The saturation field of the Hubbard model on a chain with triangles and five sites per cell

Spin-½ electrons move on an infinite one-dimensional lattice with sites A, B, C, D and E in each cell. Each cell's bonds, with the far end's cell offset in brackets, are of three types:
  α: A–B, A–D, B–D
  β: A–E, B–E, D–E, C–A(1), C–B(1), C–D(1)
  γ: C–E
Each site has four bonds.

  H = −Σ_bonds t T_ij + Σ_sites U d_i,

with T_ij = Σ_σ (c†_iσ c_jσ + h.c.), n_i = n_i↑ + n_i↓ and d_i = n_i↑ n_i↓. Here t = 1 and U = 2. There is n = 1 electron per site. A field adds −ω times the total Sᶻ. What is the least ω = ω_c at which the state with all spins up is a ground state?

Bounds are rounded outwards (lower ones down, upper ones up), and Lanczos's values of Δ up. Percentages come from the printed bounds.

A lower bound on ω_c. The polarized state cannot hop, and is an eigenstate of H with energy 0 per site. If one flipped spin changes H by Δ, a dilute gas of them wins for ω < −Δ. Apply S⁻_A + S⁻_B + 2 S⁻_C + S⁻_D − 2 S⁻_E, summed over the cells R with phase exp(ikR) at k = π. Lanczos's recursion from this state has the diagonal elements 0, 2, 4642/2323, ≈2.0212, ≈1.9022 and squared couplings 140/11, 6969/385, ≈6.5696, ≈9.5168. Numbers marked ≈ are rounded from exact fractions, which the later steps use. Two vectors give Δ = 1 − √(1 + 140/11) ≤ −2.7050, and further ones −4.0877, −4.3417 and −4.4268.
A larger basis has every configuration, up to translation, that H reaches in a few steps from a flip within one site. With 139 of them, the lowest Δ is about −4.052 at k = 0, −4.136 at π/6, −4.265 at π/3, −4.379 at π/2, −4.464 at 2π/3, −4.516 at 5π/6 and −4.534 at π. At k = π the proved bounds are:
steps | configurations | ω_c is at least
1 | 25 | 3.4956
2 | 39 | 4.1929
3 | 61 | 4.3824
4 | 75 | 4.4623
6 | 111 | 4.5187
9 | 161 | 4.5367
12 | 211 | 4.5400
The flip can also fall apart. A hole at k = π changes H by at most −2.3722, and a distant down electron at k = 0 by at most −2.0000, so ω_c ≥ 4.3722, which is no better.

An upper bound. Spread the terms of one cell of H − ωSᶻ − μ Σ n_i over equivalent places in a cluster operator h, or in several (I, II, …). The whole is then a positive sum of symmetric copies of these, so if all spins up is lowest in each, it is an exact ground state. The table has the least ω for which this was proved, with each type of term's total shared equally and with the shares optimized. In equal sharing, each of several clusters counts once for every symmetric copy that it has per cell. The equivalent sites are A ~ B ~ D and C ~ E. Sites are named by position, so B1 is site B of cell 1.
row | sites | bonds | equal weights | optimized | excess over 4.54 | seconds
(a) | A0 B0; A0 E0; C0 E0 | 1α; 1β; 1γ | 7.063 | 7.063 | 56% | <0.1
(b) | A0 B0 E0; A0 C0 E0 | 1α 2β; 1β 1γ | 6.974 | 5.081 | 12% | 0.1
(c) | A0 B0 C0 E0 | 1α 2β 1γ | 6.271 | 4.933 | 8.7% | <0.1
(d) | A0 B0 C0 D0 E0 | 3α 3β 1γ | 6.198 | 4.873 | 7.3% | 0.1
(e) | C0 E0 A1 B1 D1 E1 | 3α 6β 1γ | 5.217 | 4.756 | 4.8% | 0.6
(f) | A0 C0 E0 A1 B1 D1 E1 | 3α 7β 1γ | 5.499 | 4.740 | 4.4% | 2
(g) | C0 E0 A1 B1 C1 D1 E1 | 3α 6β 2γ | 5.951 | 4.690 | 3.3% | 2

Row (a), with sites numbered from 1 as listed, has bonds α 12 in I, β 12 in II and γ 12 in III. At ω = 7.07 and μ = 0.478, take
  h on I = −3 T_12 + 3(d_1 + d_2)/2 − 0.717(n_1 + n_2)/2 − 10.605(Sᶻ_1 + Sᶻ_2)/2.
  h on II = −6 T_12 + 3 d_1 + 3 d_2 − 0.717 n_1 − 0.717 n_2 − 10.605 Sᶻ_1 − 10.605 Sᶻ_2.
  h on III = −T_12 + (d_1 + d_2)/2 − 0.239(n_1 + n_2)/2 − 3.535(Sᶻ_1 + Sᶻ_2)/2.
All spins up has −6.0195, −12.039 and −2.0065. With Sᶻ lower by ½, 1, 3/2, … the lowest levels exceed that by about 0.01, 0.006, 5.31, 10.61 on I; 0.02, 0.01, 10.62, 21.21 on II; 0.003, 0.002, 1.77, 3.54 on III. So ω_c ≤ 7.07. The table's 7.063 has a separate certificate, not shown, with less rounded coefficients.

Row (b) has bonds α 12, β 13 23 in I and β 13, γ 23 in II. At ω = 5.09 and μ = 0.245, take
  h on I = −3 T_12 − 5.748(T_13 + T_23)/2 + 5.863(d_1 + d_2)/2 + 1.319 d_3 − 0.697(n_1 + n_2)/2 + 0.196 n_3 − 14.841(Sᶻ_1 + Sᶻ_2)/2 − 7.022 Sᶻ_3.
  h on II = −0.252 T_13 − T_23 + 0.137 d_1 + 1.057 d_2 + 1.624 d_3 − 0.038 n_1 − 0.245 n_2 − 0.441 n_3 − 0.429 Sᶻ_1 − 1.459 Sᶻ_2 − 1.699 Sᶻ_3.
All spins up has −11.4325 and −2.5175. The levels exceed that by about 0.004, 0.008, 0.16, 7.15, 14.60, 21.86 on I; 0.004, 0.007, 0.26, 0.52, 2.12, 3.59 on II. So ω_c ≤ 5.09. The table's 5.081 has a separate certificate.

Row (d) has bonds α 12 14 24, β 15 25 45, γ 35. At ω = 4.88 and μ = 0.107, take
  h = −3(T_12 + T_14 + T_24)/3 − 6(T_15 + T_25 + T_45)/3 − T_35 + 6(d_1 + d_2 + d_4)/3 + 0.067 d_3 + 3.933 d_5 − 0.321(n_1 + n_2 + n_4)/3 + 0.061 n_3 − 0.275 n_5 − 14.64(Sᶻ_1 + Sᶻ_2 + Sᶻ_4)/3 − 1.556 Sᶻ_3 − 8.204 Sᶻ_5.
All spins up has −12.735. The levels exceed that by about 0.09, 0.008, 1.06, 2.00, 3.08, 4.29, 7.93, 11.60, 18.30, 24.40. So ω_c ≤ 4.88. The table's 4.873 has a separate certificate.

Row (e) has bonds α 34 35 45, β 13 14 15 36 46 56, γ 12. At ω = 4.76 and μ = 0.015, take
  h = −3(T_34 + T_35 + T_45)/3 − 4.084(T_13 + T_14 + T_15)/3 − 1.916(T_36 + T_46 + T_56)/3 − T_12 + 6(d_3 + d_4 + d_5)/3 + 2.88 d_1 + 0.475 d_2 + 0.645 d_6 − 0.045(n_3 + n_4 + n_5)/3 − 0.219 n_1 − 0.076 n_2 + 0.265 n_6 − 14.28(Sᶻ_3 + Sᶻ_4 + Sᶻ_5)/3 − 5.926 Sᶻ_1 − 1.521 Sᶻ_2 − 2.073 Sᶻ_6.
All spins up has −11.975. The levels exceed that by about 0.002, 0.003, 0.49, 1.24, 2.21, 3.22, 4.98, 6.70, 10.42, 14.20, 19.31, 23.80. So ω_c ≤ 4.76. The table's 4.756 has a separate certificate.

Row (g) is best, and equal weights reach only 5.217. Result: 4.54 ≤ ω_c ≤ 4.69. So no larger complex can lie more than 0.15 per flip below the best of the trial states. The upper bound comes from row (g), by a separate certificate that is not shown.